Sharing the kinetic energy among the terms of the potential −0.5/√r + √r

In the continuum in three dimensions, H = −∇² + V(r) (ħ = 1, mass ½), with V(r) = −0.5/√r + √r. Bound the lowest level E for ℓ = 1, ℓ = 3 and ℓ = 5 by splitting H into two one-term problems. Errors, in brackets, are relative to the kinetic energy.

Bounds are rounded outwards (lower ones down, upper ones up), and the scaled levels ε are rounded down. Errors come from the printed numbers.

Give each term a share x of T = −∇². The lowest level of a sum is at least the sum of the lowest levels, which by scaling are 0.5^(4/3) ε/x^(1/3) for −0.5/√r and x^(1/5) ε for √r. Each ε is the level for coefficients of unit size. It depends on λ, where the centrifugal term is (λ² − ¼)/r². Validated node counts bound ε from below. The best shares make ⟨T⟩ equal in the pieces' own ground states. Next, λ²/r² can have its own shares y, so that a piece's kinetic part is proportional to x(−d²/dr² − 1/(4r²)) + yλ²/r², and its own λ is λ√(y/x). The best y make the pieces agree on ⟨1/r²⟩ too. Moments are uncertified, as is a piece's slack, which is its energy in the true state minus its lowest level. Errors are measured from the middle of the true level's interval.

For ℓ = 1, λ = 1.5, and the true level has 2.014148 < E < 2.014149, ⟨T⟩ ≈ 0.519 and ⟨1/r²⟩ ≈ 0.152. With ε = −0.286611 and 2.30049, equal shares give −0.1433 + 2.0027, or E ≥ 1.859 (30%), and ⟨T⟩ ≈ 0.0955 and 0.801. Shares 0.14 and 0.86 give −0.21905 + 2.23213, or E ≥ 2.0130 (0.22%), with ⟨T⟩ ≈ 0.522 and 0.519, and ⟨1/r²⟩ ≈ 0.164 and 0.150. With both kinds of share:
term | x | y | own λ | ε | level | ⟨1/r²⟩ | share of slack
−0.5/√r | 0.1 | 0.161 | 1.9033 | −0.255196 | −0.218190 | 0.151 | 89%
√r | 0.9 | 0.839 | 1.4483 | 2.2797 | 2.232165 | 0.152 | 11%
This sums to E ≥ 2.01397 (0.034%), so y removes 84% of the error. The radial function r exp(−½(r/b)²) has ⟨H⟩ ≈ 2.5/b² − 0.426152/√b + 1.209893√b. At b = 2.19 that is 0.52126 − 0.28797 + 1.79048, so E ≤ 2.0238 (1.9%). The radial function r exp(−½(r/b)^1.6) has ⟨H⟩ ≈ 1.461071/b² − 0.376275/√b + 1.3787046√b. At b = 1.68 that is 0.517670 − 0.290302 + 1.787005, so E ≤ 2.01438 (0.045%).

For ℓ = 3, λ = 3.5, and the true level has 2.7368226 < E < 2.7368227, ⟨T⟩ ≈ 0.635 and ⟨1/r²⟩ ≈ 0.0424. With ε = −0.184006 and 2.95445, equal shares give −0.092003 + 2.571998, or E ≥ 2.479 (41%), and ⟨T⟩ ≈ 0.0613 and 1.03. Shares 0.0866 and 0.9134 give −0.165051 + 2.901408, or E ≥ 2.73635 (0.074%), with ⟨T⟩ ≈ 0.635 and 0.635, and ⟨1/r²⟩ ≈ 0.0441 and 0.0422. With both kinds of share:
term | x | y | own λ | ε | level | ⟨1/r²⟩
−0.5/√r | 0.057 | 0.093 | 4.4707 | −0.159783 | −0.1647653 | 0.0424
√r | 0.943 | 0.907 | 3.4325 | 2.93581 | 2.9015515 | 0.0424
This sums to E ≥ 2.736786 (0.0058%), so y removes 92% of the error. The radial function r³ exp(−½(r/b)^1.6) has ⟨H⟩ ≈ 2.2995742/b² − 0.302822/√b + 1.68281778√b. At b = 1.9 that is 0.6370012 − 0.2196902 + 2.3196042, so E ≤ 2.736916 (0.015%).

For ℓ = 5, λ = 5.5, and the true level has 3.2572909 < E < 3.2572910, ⟨T⟩ ≈ 0.726 and ⟨1/r²⟩ ≈ 0.0210. With ε = −0.141309 and 3.44244, equal shares give −0.0707 + 2.9968, or E ≥ 2.926 (46%), and ⟨T⟩ ≈ 0.0471 and 1.20. Shares 0.0643 and 0.9357 give −0.139978 + 3.396986, or E ≥ 3.25700 (0.040%), with ⟨T⟩ ≈ 0.726 and 0.726, and ⟨1/r²⟩ ≈ 0.0216 and 0.0210. With both kinds of share:
term | x | y | own λ | ε | level | ⟨1/r²⟩
−0.5/√r | 0.041 | 0.0675 | 7.0570 | −0.121476 | −0.1398049 | 0.0210
√r | 0.959 | 0.9325 | 5.4235 | 3.42564 | 3.3970774 | 0.0210
This sums to E ≥ 3.257272 (0.0026%), so y removes 93% of the error. The radial function r⁵ exp(−½(r/b)^1.6) has ⟨H⟩ ≈ 3.0450193/b² − 0.266679/√b + 1.8990525√b. At b = 2.05 that is 0.7245733 − 0.1862567 + 2.7190294, so E ≤ 3.257346 (0.0076%).